Closing an energy window from both sides: 7 electrons in 6 orbitals of Sc(NH₃)(CO)₄

Sc(NH₃)(CO)₄, square pyramidal at the metal. Bond lengths in Å: Sc–C6, Sc–C8, Sc–C10, Sc–C12 2.02; C6–O7, C10–O11 1.15. We keep 7 electrons in 6 localized ROHF/6-31G orbitals of the doublet, and freeze the other 80. Filled in the mean field: 1 = σ(Sc–C10), 2 = π(C6–O7), 3 = π(C10–O11). Half filled: 4 = d(Sc) + p(C8) + p(C10) + p(C12). Empty: 5 = π*(Sc–C6–O7), 6 = π*(Sc–C10–O11).

H = Σ h_pq E_pq + ½ Σ (pq|rs)(E_pq E_rs − δ_qr E_ps), where E_pq = a_p†a_q + b_p†b_q, and a and b annihilate up and down electrons. Our bounds are for this finite model, defined by these rounded integrals, with h_pq = h_qp, (pq|rs) = (qp|rs) = (rs|pq) and all others zero. Repulsion integrals under 6 were replaced by their mean field. All energies are in millihartree.
h11 = −2615, h22 = −2008, h33 = −2396, h44 = −1423, h55 = −1518, h66 = −1942, h12 = 3, h13 = 3, h14 = 3, h15 = 25, h23 = −3, h24 = 9, h25 = −13, h26 = 14, h34 = −15, h35 = −14, h36 = 117, h45 = 72, h46 = 243, h56 = 145
(11|11) = 646, (11|22) = 166, (11|33) = 371, (11|44) = 249, (11|55) = 217, (11|66) = 458, (22|22) = 613, (22|33) = 133, (22|44) = 198, (22|55) = 453, (22|66) = 157, (33|33) = 613, (33|44) = 198, (33|55) = 158, (33|66) = 452, (44|44) = 244, (44|55) = 235, (44|66) = 236, (55|55) = 454, (55|66) = 205, (66|66) = 452
(13|13) = 22, (14|14) = 12, (16|16) = 55, (24|24) = 20, (25|25) = 119, (34|34) = 20, (36|36) = 118, (45|45) = 42, (46|46) = 42, (56|56) = 20
(11|15) = −11, (11|16) = −8, (11|24) = 12, (11|25) = −20, (11|34) = 31, (11|35) = 14, (11|36) = −102, (11|45) = 28, (11|46) = −68, (11|56) = −14, (22|24) = −54, (22|25) = 93, (22|26) = −14, (22|34) = 6, (22|36) = −10, (22|45) = −104, (22|46) = 20, (22|56) = −33, (33|15) = −7, (33|24) = 6, (33|25) = −10, (33|34) = −54, (33|35) = −14, (33|36) = 92, (33|45) = 20, (33|46) = −104, (33|56) = −34, (44|13) = −6, (44|16) = 8, (44|24) = 9, (44|25) = −15, (44|34) = 9, (44|36) = −15, (44|45) = 15, (44|46) = 15, (44|56) = 12, (55|25) = −23, (55|34) = 10, (55|36) = −16, (55|45) = −70, (55|46) = 28, (55|56) = −13, (66|15) = −7, (66|24) = 10, (66|25) = −16, (66|36) = −23, (66|45) = 29, (66|46) = −69, (66|56) = −13
(13|14) = 14, (13|16) = −33, (14|16) = −23, (15|16) = −8, (24|25) = −46, (24|26) = 6, (24|45) = 8, (25|26) = −16, (34|35) = 7, (34|36) = −46, (34|46) = 8, (35|36) = −16, (45|56) = 19, (46|56) = 20

We want a narrow window on the energy E of the lowest doublet. Is the lower bound or the trial state more at fault? The variational 2-RDM (two-electron reduced density matrix) lower bound, or bootstrap, is a semidefinite program. Its unknowns are the one- and two-body moments (expectation values), and it minimizes ⟨H⟩ under conditions that the true state meets. The moments that it finds, the minimizer, need not be those of any state. They can be taken real, and averaged over spin rotations. For an open shell, averaging over rotations makes the program smaller but the bound weaker. We start with the sum rules ⟨N⟩ = 7, ⟨E_pq N⟩ = 7⟨E_pq⟩ and ⟨S²⟩ = ¾, and with ⟨O†O⟩ ≥ 0 for every O that removes two electrons (the P condition), adds two (Q) or moves one (G). At each step we try further conditions, going on to larger ones, up to a limit, if none gains much. We shortlist them by their results, and from that list keep the cheapest that gains at least half as much as the best. We then try some larger trial states, and take the smallest that would gain more than that condition did. As if full CI were out of reach, we allow at most 178 coefficients.

For orbital 1, say, α1 = a1†a1, β1 = b1†b1, α1′ = 1 − α1, n1 = E11, m1 = 2 − n1, S1 is its spin, and z1, s1 and d1 project on zero, single and double occupation. A configuration lists the number of electrons in each orbital. The upper bound comes from a cheap configuration-interaction (CI) trial state, here CI in the configurations 222100, 202120, 220102, 022102 and 202210, at −9743.246. Its main configurations, with their weights rounded down, are 222100 97.6%, 202120 1.0%, 220102 0.91%, 202210 0.21%, 022102 0.18%. We start from the minimizer's likeliest configuration, and add others, now and later, in order of their gains in perturbation theory. Numbers are computed in floating point unless they are called proved. Proved bounds are rounded outwards. Unproved energies and gains can be off by 1 in their last digit, as we round them so that they add up. Working uses the printed numbers, an expectation value given without working uses the unrounded moments, and a 0 may be a small number rounded.

Step 1. P, Q and G give −9752.314, which leaves a gap of 9.068. We show a few of the moments, rounded, in units of 10⁻⁴. We mostly pick ones that differ a lot from the trial state's, or that a test below depends on.
moment | meaning | trial state | minimizer
d5 | π*(Sc–C6–O7) doubly occupied | 103 | 151
d6 | π*(Sc–C10–O11) doubly occupied | 110 | 167
m3 | holes in π(C10–O11) | 184 | 327
n6 | electrons in π*(Sc–C10–O11) | 220 | 363
z2 | π(C6–O7) empty | 125 | 166
S2·S4 | spin correlation of π(C6–O7) and orbital 4 | 0 | 34
E43E63 | electrons from π(C10–O11) to orbital 4 and from π(C10–O11) to π*(Sc–C10–O11) | 0 | 518
Against the trial state, the minimizer changes the terms of H that move no electrons by +16.83. Among the others, it saves most on moving two electrons from π(C10–O11) to orbital 4 and π*(Sc–C10–O11) (−4.77), then a pair from π(C10–O11) to π*(Sc–C10–O11) (−3.25), then a pair from π(C6–O7) to π*(Sc–C6–O7) (−2.85).

Erdahl's T1 condition is ⟨O†O + OO†⟩ ≥ 0 for any sum O of products of three annihilators. The three-body terms cancel. T2 is like T1, but for products of a creator followed by two annihilators. The negative eigenvalues of the whole T1 matrix, over spin orbitals, add up to −724 in those units, with most weight on products of the orbitals 156 (15%), 245 (14%), 256 (11%) and 346 (8%). Those of T2 add up to −3409, led by 5†25 (5%), 2†15 (4%), 6†36 (4%) and 3†15 (4%).

To find the numbered tests, we scan thousands of simple inequalities at the minimizer, and pick a few that it breaks, favouring short ones with a large estimated gain.

(1) The spin of orbital 4 can couple to π(C6–O7) only while that holds one electron, and S2·S4 is −¾ in a singlet and ¼ in a triplet. So S2·S4 ≤ ¼ s2.
⟨¼ s2 − S2·S4⟩ = ¼(19) − 34 = −29.25, which is impossible. The trial state gives 0.

(2) X = α4 + α5 + α6 − β5 − β6 takes integer values, so X(X − 1) ≥ 0.
⟨½X(X − 1)⟩ = ⟨β5 + β6 + α4α5 − α4β5 + α4α6 − α4β6 − α5β5 + α5α6 − β5α6 − α5β6 + β5β6 − α6β6⟩ = 170 + 182 + 86 − 106 + 89 − 106 − 151 + 22 − 33 − 33 + 22 − 167 = −25, which is impossible. The trial state gives 10.9.

T2′ extends T2 by letting each of its two squares add its own single annihilators, on any of the same orbitals, to O. Three sets in braces give the orbitals for each of O's three factors. Doublet or quartet limits O to that spin. We can ask that a few orbitals have a positive reduced density matrix, with only the electron numbers and spins that the other orbitals can complete. Its higher moments are new unknowns, shared with any other condition on those orbitals.
A condition's cost is its number of Lagrange multipliers: one for an equation or inequality, and r(r + 1)/2 for each spin block with r rows, which makes 2034 for P, Q and G. Its least eigenvalue is that of its matrix at the current minimizer, in the moments' units, with a row for each distinct product of operators. Its gain is the rise in the bound when we add it and solve again. A density matrix has a row for each allowed state. Higher moments are chosen to make the least eigenvalue as large as possible, even where kept conditions share them.
To search for good orbitals for a type of condition, we estimate the gains of many choices, solve with up to three of the most promising, and list the best. Other candidates may just take the orbitals of a numbered test. In all we solve with 10 conditions, and list 7.
condition | cost | least eigenvalue | gain
(1) alone | 1 | – | 0.039
(1) for every choice of orbitals | 30 | – | 0.124
quartet T2 on {3,4,6}†{2,6}{3,6} | 45 | −10 | 0.072
(2) for every choice of orbitals | 60 | – | 0.054
T2′ on {3}†{4}{3,4,6} | 69 | −41 | 0.089
T1 on {2,5}{4,5}{4,5,6} | 101 | −38 | 0.458
density matrix of {4,5,6} | 104 | −3.7 | 0.406
We keep T1 on {2,5}{4,5}{4,5,6}, and the gap falls to 8.610.

We can also lower the upper bound. The trial state has 5 coefficients, one for each spin-adapted configuration, and we try some with more.
trial state | coefficients | fall in energy
the same CI with 220201 and 220111 added | 8 | 3.314
the same CI with 220201, 220111, 202111 and 212110 added | 12 | 4.749
CI with a fixed number of electrons in each group of orbitals (2 in {1}, 2 in {2,5}, 2 in {3,6}, 1 in {4}) | 17 | −3.353
CI with at most one singly occupied orbital | 60 | 4.098
We move to the same CI with 220201 and 220111 added, at −9746.560, and the gap falls to 5.296.

Step 2. The unit is now 10⁻⁵.
moment | meaning | trial state | minimizer
m2n5 | holes in π(C6–O7) times electrons in π*(Sc–C6–O7) | 4530 | 6015
n5n6 | electrons in π*(Sc–C6–O7) times electrons in π*(Sc–C10–O11) | 48 | 1204
S3·S4 | spin correlation of π(C10–O11) and orbital 4 | 0 | 288
E52² | a pair from π(C6–O7) to π*(Sc–C6–O7) | −19963 | −22223
E65m2 | an electron from π*(Sc–C6–O7) to π*(Sc–C10–O11), times holes in π(C6–O7) | 0 | −1186

The negative eigenvalues of T1 add up to −7055, led by 235 (14%), 156 (11%), 346 (10%) and 136 (8%). Those of T2 add up to −32391, led by 2†15 (5%), 3†15 (4%), 6†36 (4%) and 1†23 (4%).

(3) This tests the amplitude for moving an electron from π*(Sc–C6–O7) to π*(Sc–C10–O11) with the T1 operators u = a2a3a5 and v = a2a3a6, writing (u,v) for ⟨u†v + vu†⟩.
(u,u) = ⟨α2α3α5 + α2′α3′α5′⟩ = ⟨α5 + α2′α3′ − α2′α5 − α3′α5⟩ = 1594 + 97 − 1528 − 166 = −3, which is already impossible
(v,v) = ⟨α2α3α6 + α2′α3′α6′⟩ = ⟨α6 + α2′α3′ − α2′α6 − α3′α6⟩ = 1728 + 97 − 242 − 1467 = 116
(u,v) = ⟨a6†a5 − a6†a5α2′ − a6†a5α3′⟩ = −412 − (−303) − (−290) = 181
For O = 2u − v, (O,O) = 4(−3) + 116 − 4(181) = −620, which is impossible. The trial state gives 181.

(4) W = S3·S6 − 3 S3·S4 vanishes unless π(C10–O11) has an unpaired electron. If only orbital 6 has one too, W ≥ −¾, and if only 4 has, W ≥ −¾. If both have, W is −½ in the quartet and ½ ± ½√13 in the doublets. So, rounding down, W ≥ −(11/8) s3.
⟨(11/8) s3 + S3·S6 − 3 S3·S4⟩ = (11/8)(128) + (−35) − 3(288) = −723, which is impossible. The trial state gives 0.

Braces limit O to some orbitals.
We solve with 16 conditions, and list 9.
condition | cost | least eigenvalue | gain
(4) alone | 1 | – | 0.032
T1 on {2}{3}{5,6} | 13 | −134 | 0.050
T1 on {3}{2,5}{2,4,5,6} | 93 | −170 | 0.121
density matrix of {3,4,6} | 104 | −49 | 0.470
density matrix of {4,5,6} | 104 | −25 | 0.310
T2′ on {3,6}†{4}{3,4,6} | 146 | −509 | 0.292
T1 on {1,3,4,6} | 220 | −290 | 0.251
T1 on {2,3,5,6} | 220 | −159 | 0.086
T2 on {3,4,5,6}†{3,4}{4,6} | 484 | −537 | 0.444
We keep the density matrix of {3,4,6}, and the gap falls to 4.826.

trial state | coefficients | fall in energy
CISD (up to two electrons moved from 222100) | 87 | 3.270
multireference CISD (up to two electrons moved from 222100 or 220102) | 130 | 3.612
multireference CISD (up to two electrons moved from 222100, 220102 or 202120) | 168 | 3.779
CISDT (up to three electrons moved from 222100) | 172 | 3.314
We move to CISD (up to two electrons moved from 222100), at −9749.830, and the gap falls to 1.556.

Step 3. The unit is now 10⁻⁴.
moment | meaning | trial state | minimizer
m1n5 | holes in σ(Sc–C10) times electrons in π*(Sc–C6–O7) | 2 | 111
n5n6 | electrons in π*(Sc–C6–O7) times electrons in π*(Sc–C10–O11) | 12 | 137
S1·S4 | spin correlation of σ(Sc–C10) and orbital 4 | 0 | 8
S3·S5 | spin correlation of π(C10–O11) and π*(Sc–C6–O7) | 0 | 4
E52² | a pair from π(C6–O7) to π*(Sc–C6–O7) | −2125 | −2221
Against the trial state, the minimizer changes the terms of H that move no electrons by +3.78. Among the others, it saves most on moving a pair from π(C6–O7) to π*(Sc–C6–O7) (−1.14), then a pair from π(C10–O11) to π*(Sc–C10–O11) (−0.84), then a pair from σ(Sc–C10) to π*(Sc–C10–O11) (−0.65).

The negative eigenvalues of T1 add up to −449, led by 235 (16%), 245 (10%), 156 (9%) and 155 (8%). Those of T2 add up to −2430, led by 2†15 (7%), 3†15 (5%), 1†23 (5%) and 5†25 (4%).

(5) Let T = S1 + S3, the spin of σ(Sc–C10) and π(C10–O11), and R = S − T. They must couple to spin ½, so T·S = ½(S² + T² − R²) is 0 if T² = 0, and otherwise has these ranges: T² = ¾, −¼ to ¾; T² = 2, −½ to 1. So T² − T·S ≥ 0.
⟨T·R⟩ = ⟨S1·S2 + S1·S4 + S1·S5 + S1·S6 + S2·S3 + S3·S4 + S3·S5 + S3·S6⟩ = 0 + 8 + 0 + 0 + 1 + 2 + 4 + (−3) = 12
With T·S = T² + T·R, ⟨T² − T·S⟩ = ⟨−T·R⟩ = −12, which is impossible. The trial state gives 1.3.

(6) The spin of orbital 4 can couple to σ(Sc–C10) only while that holds one electron. So S1·S4 ≤ ¼ s1.
⟨¼ s1 − S1·S4⟩ = ¼(1) − 8 = −7.75, which is impossible. The trial state gives 0.1.

We solve with 12 conditions, and list 8.
condition | cost | least eigenvalue | gain
(5) alone | 1 | – | 0.039
density matrix of {1,4} | 15 | −4.2 | 0.019
(6) for every choice of orbitals | 30 | – | 0.021
density matrices of {2,4,5} and {4,5,6} | 208 | −1.7 | 0.452
quartet T2 on {1,3}†{1,3,4,5}{2,3,4,5} | 210 | −18 | 0.063
T2 on {3,4,5,6}†{3,4}{4,6} | 484 | −4.4 | 0.011
T1 on {1,2,4,5,6} | 875 | −26 | 0.312
T1 on {2,5}{2,4,5,6}{1,2,3,4,5} | 925 | −25 | 0.275
The last addition has cut the gain of T2 on {3,4,5,6}†{3,4}{4,6} from 0.444 to 0.011. We keep the density matrices of {2,4,5} and {4,5,6}, and the gap falls to 1.104.

trial state | coefficients | fall in energy
the same CI with 200122, 200221 and 200212 added | 90 | 0.395
the same CI with 200122, 200221, 200212, 002122, 002221, 002212, 210112 and 201121 added | 97 | 0.494
multireference CISD (up to two electrons moved from 222100 or 202120) | 130 | 0.395
CISDT (up to three electrons moved from 222100) | 172 | 0.044
We move to the same CI with 200122, 200221, 200212, 002122, 002221, 002212, 210112 and 201121 added, at −9750.324, and the gap falls to 0.610.

Step 4.
moment | meaning | trial state | minimizer
m1n5 | holes in σ(Sc–C10) times electrons in π*(Sc–C6–O7) | 3 | 101
m2n6 | holes in π(C6–O7) times electrons in π*(Sc–C10–O11) | 21 | 137
n5n6 | electrons in π*(Sc–C6–O7) times electrons in π*(Sc–C10–O11) | 19 | 135
E52² | a pair from π(C6–O7) to π*(Sc–C6–O7) | −2191 | −2213
E61² | a pair from σ(Sc–C10) to π*(Sc–C10–O11) | −864 | −920

The negative eigenvalues of T1 add up to −299, led by 245 (16%), 155 (13%), 235 (11%) and 136 (9%). Those of T2 add up to −1857, led by 2†15 (9%), 3†15 (7%), 1†23 (7%) and 5†25 (4%).

(7) This tests the amplitude for moving a pair from π(C6–O7) to π*(Sc–C6–O7) with the T1 operators u = a1a5b5 and v = a1a2b2.
(u,u) = ⟨α1α5β5 + α1′α5′β5′⟩ = ⟨α1′ − α1′α5 − α1′β5 + α5β5⟩ = 29 − 25 − 25 + 128 = 107
(v,v) = ⟨α1α2β2 + α1′α2′β2′⟩ = ⟨1 − α1′ − α2′ − β2′ + α1′α2′ + α1′β2′ + α2′β2′⟩ = 10000 − 29 − 167 − 167 + 26 + 26 + 157 = 9846
(u,v) = ⟨a5†b5†b2a2⟩ = −1106
For O = 9u + v, (O,O) = 81(107) + 9846 + 18(−1106) = −1395, which is impossible. The trial state gives 1884.

We solve with 9 conditions, and list 6.
condition | cost | least eigenvalue | gain
density matrix of {1,2,5} | 104 | −1.2 | 0.026
T2 on {1,3}†{2,4}{1,2,3} | 308 | −19 | 0.072
T1 on {1,3}{1,4,5,6}{1,4,5,6} | 451 | −19 | 0.141
T1 on {1,3,4,5,6} | 875 | −19 | 0.163
T1 on {1,2,4,5,6} | 875 | −23 | 0.149
quartet T2 on {1,3,4}†{1,3,4,5,6}{2,3,4,5,6} | 1035 | −20 | 0.138
We keep T1 on {1,3}{1,4,5,6}{1,4,5,6}, and the gap falls to 0.469.

trial state | coefficients | fall in energy
the same CI with 012112, 022012 and 210202 added | 101 | 0.014
the same CI with 012112, 022012, 210202, 210211, 220012, 201220, 220021 and 202012 added | 107 | 0.030
multireference CISD (up to two electrons moved from 222100, 202120 or 220102) | 168 | 0.015
The condition gained more, so the trial state stays.

We stop here, at our limit of four steps.

These four additions cost 864. Leaving out each addition in turn would lose 0.034, 0.293, 0.392 and 0.141. For comparison, with the last trial state, P, Q and G would leave 0.636 with all of T1 at a cost of 2695, or 0.076 with all of T2′ at a cost of 30201.

For the member of the multiplet with Sz = S, which S₊ annihilates, instead of the average over rotations, P, Q and G alone would cost 5772 and leave an energy gap of 0.385.

For the conditions that we kept, the Lagrange multipliers write H as a constant plus terms with nonnegative expectation values (a sum-of-squares certificate, too long to print). Rounding them and the trial state, checking in exact arithmetic and rounding the result outwards proves −9750.793 ≤ E ≤ −9750.324.
Evaluating the certificate in the trial state shows where the remaining gap is, rounded so as to add up: 0.004 in P, 0.114 in Q, 0.148 in G, 0.018 in T1 on {2,5}{4,5}{4,5,6}, 0.019 in the density matrix of {3,4,6}, 0.068 in the density matrices of {2,4,5} and {4,5,6} and 0.098 in T1 on {1,3}{1,4,5,6}{1,4,5,6}. Full CI, which is affordable here, gives −9750.369, so 0.045 of the gap is the trial state's own error.